Cutting a 16-site piece of the square lattice into fragments: lower bounds in the Hubbard model

The sites, with one orbital each, lie on a square grid:

 1   2   3   4   5
 6   7   8   9  10
        11  12  13  14
                15  16

The 22 nearest-neighbour bonds are 1–2–3–4–5, 6–7–8–9–10, 11–12–13–14, 15–16, 1–6, 2–7, 3–8, 4–9, 5–10, 8–11, 9–12, 10–13, 13–15 and 14–16. The Hamiltonian is H = −t Σ hᵢⱼ + U Σ nᵢ↑nᵢ↓, where hᵢⱼ = Σσ (c†ᵢσ cⱼσ + h.c.) hops along a bond. Here t = 1 and U = 4, so energies are in units of t.

We bound E₀, the lowest energy of this finite lattice model with 14 electrons, using interacting pieces of at most six sites.

Bounds are rounded outwards (lower ones down, upper ones up, after a tiny safety margin that can shift even round values), unless marked “about”. Gaps and percentages come from the printed numbers.

From above, the best determinant found, which breaks spin symmetry with |n↑ − n↓| up to 0.82, gives −11.027 and a matrix-product state of bond dimension 200 gives E₀ ≤ −12.687, with a hopping energy of −17.5. For a lower bound, put xᵢ = nᵢ − 1 and qᵢ = xᵢ²/2. Since Σxᵢ = −2, the on-site terms equal 4Σqᵢ − 4, and any multiple μ(Σxᵢ + 2) can be subtracted. If H is cut into pieces, E₀ is at least the sum of their lowest eigenvalues, each taken over all electron numbers N and spins S (Anderson's bound).

Start with the bonds. Each term is shared equally among those of the 22 pieces that contain it. Here μ = −3, which leaves a constant of 2. Like pieces share a row.

piece | how many | N, S | energy ≥
−h₁₂ + 2q₁ + (4/3)q₂ + (3/2)x₁ + x₂ | 5 | 1, 1/2 | −1.421
−h₁₆ + 2(q₁ + q₆) + (3/2)(x₁ + x₆) | 3 | 1, 1/2 | −1.501
−h₂₃ + (4/3)(q₂ + q₃) + x₂ + x₃ | 3 | 2, 0 | −1.442
−h₃₈ + (4/3)q₃ + q₈ + x₃ + (3/4)x₈ | 7 | 2, 0 | −1.509
−h₈₉ + q₈ + q₉ + (3/4)(x₈ + x₉) | 1 | 2, 0 | −1.562
−h₈,₁₁ + q₈ + 2q₁₁ + (3/4)x₈ + (3/2)x₁₁ | 3 | 2, 0 | −1.450

So E₀ ≥ 2 − 5×1.421 − 3×1.501 − 3×1.442 − 7×1.509 − 1.562 − 3×1.450 = −30.409. The pieces' ground states disagree: ⟨q₁₁⟩ is 0.179 in {8, 11} but 0.271 in {11, 12} (the symmetry-averaged trial state has 0.153). Moving a little of a term to the piece where it contributes the higher energy raises the sum.

The next table tunes the shares, then adds a free-electron piece that spans the whole graph (its minimum is −Σ|one-electron levels|), and then lets overlapping pieces trade terms Sᵢ·Sⱼ, xᵢxⱼ and longer hops that cancel in the sum. Each entry has its own tuned μ.

pieces | how many | sites in each | equal | tuned | free piece | trades | gap/hopping energy | seconds
bonds | 22 | 2 | −30.13 | −29.75 | −19.05 | −19.05 | 36% | 2.3
stars (a site and its neighbours) | 16 | 3–5 | −19.01 | −17.26 | −16.76 | −16.41 | 21% | 6.8
connected triples | 43 | 3 | −22.67 | −21.74 | −17.94 | −17.53 | 28% | 14
squares | 7 | 4 | −16.54 | −16.28 | −15.89 | −15.81 | 18% | 2.1
fused squares (joined in pairs where they share a bond) | 7 | 4–6 | −15.42 | −14.61 | −14.60 | −14.33 | 9.4% | 30

For the fused squares, the three steps remove 30%, 0.4% and 10% of the equal shares' gap. Without the free piece, the tuned bonds and connected triples do worse than simply dropping U, which gives about −21.09.

Here is a whole certificate on the fused squares, with the shares from the column “tuned” rounded. Here μ = −1.15, which leaves a constant of −1.7. A piece's slack is its mean in the trial state less its bound.

piece | copies | N, S | energy ≥ | slack
−(h₁₂ + h₁₆ + h₆₇) − 0.55h₂₃ − 0.8h₂₇ − 0.25h₃₈ − 0.6h₇₈ + 4(q₁ + q₆) + 3.15q₂ + q₃ + 3.25q₇ + 0.95q₈ + 1.15(x₁ + x₆) + 0.85(x₂ + x₇) + 0.4x₃ + 0.5x₈ | 1 | 5, 1/2 | −2.909 | 0.178
−0.45h₂₃ − 0.2h₂₇ − 0.55h₃₄ − 0.65h₃₈ − 0.25h₄₉ − 0.4h₇₈ − 0.3h₈₉ + 0.85q₂ + 2.4q₃ + q₄ + 0.75(q₇ + q₉) + 1.3q₈ + 0.3(x₂ + x₇ + x₈) + 0.55x₃ + 0.4x₄ + 0.25x₉ | 1 | 5, 1/2 | −1.710 | 0.402
−0.45h₃₄ − 0.1(h₃₈ + h₈₉) − 0.65h₄₅ − 0.55h₄₉ − 0.4h₅,₁₀ − 0.25h₉,₁₀ + 0.6q₃ + 2.35q₄ + 2.1q₅ + 0.15q₈ + 0.95q₉ + 0.7q₁₀ + 0.2x₃ + 0.65x₄ + 0.6x₅ + 0.25(x₉ + x₁₀) | 1 | 5, 1/2 | −1.506 | 0.260
0.05(q₈ + q₁₁) | 1 | 2, 0 or 2, 1 | −0.001 | 0.017
−0.35(h₄₅ + h₁₂,₁₃) − 0.2(h₄₉ + h₉,₁₂) − 0.6(h₅,₁₀ + h₁₀,₁₃) − 0.5h₉,₁₀ + 0.65q₄ + 1.9q₅ + 0.75q₉ + 2.5q₁₀ + 0.7q₁₂ + 1.35q₁₃ + 0.1x₄ + 0.55x₅ + 0.2x₉ + 0.7x₁₀ + 0.15x₁₂ + 0.25x₁₃ | 1 | 6, 0 | −1.638 | 0.312
−0.6h₈₉ − (h₈,₁₁ + h₁₁,₁₂) − 0.25h₉,₁₀ − 0.8h₉,₁₂ − 0.4h₁₀,₁₃ − 0.65h₁₂,₁₃ + 1.55(q₈ + q₉ + q₁₃) + 0.8q₁₀ + 3.95q₁₁ + 3.3q₁₂ + 0.35(x₈ + x₁₃) + 0.45x₉ + 0.2x₁₀ + 1.15x₁₁ + x₁₂ | 1 | 5, 1/2 | −2.846 | 0.582
−(h₁₃,₁₄ + h₁₃,₁₅ + h₁₄,₁₆ + h₁₅,₁₆) + 1.1q₁₃ + 4(q₁₄ + q₁₅ + q₁₆) + 0.55x₁₃ + 1.15(x₁₄ + x₁₅ + x₁₆) | 1 | 4, 0 | −2.380 | 0.251

So E₀ ≥ −1.7 − 2.909 − 1.710 − 1.506 − 0.001 − 1.638 − 2.846 − 2.380 = −14.690. The slacks add up to 2.002, which is this certificate's gap up to rounding, and 29% of that lies in the piece on {8, 9, 10, 11, 12, 13}. The best entry in the table of all the cuts gives −14.33 ≤ E₀ ≤ −12.687.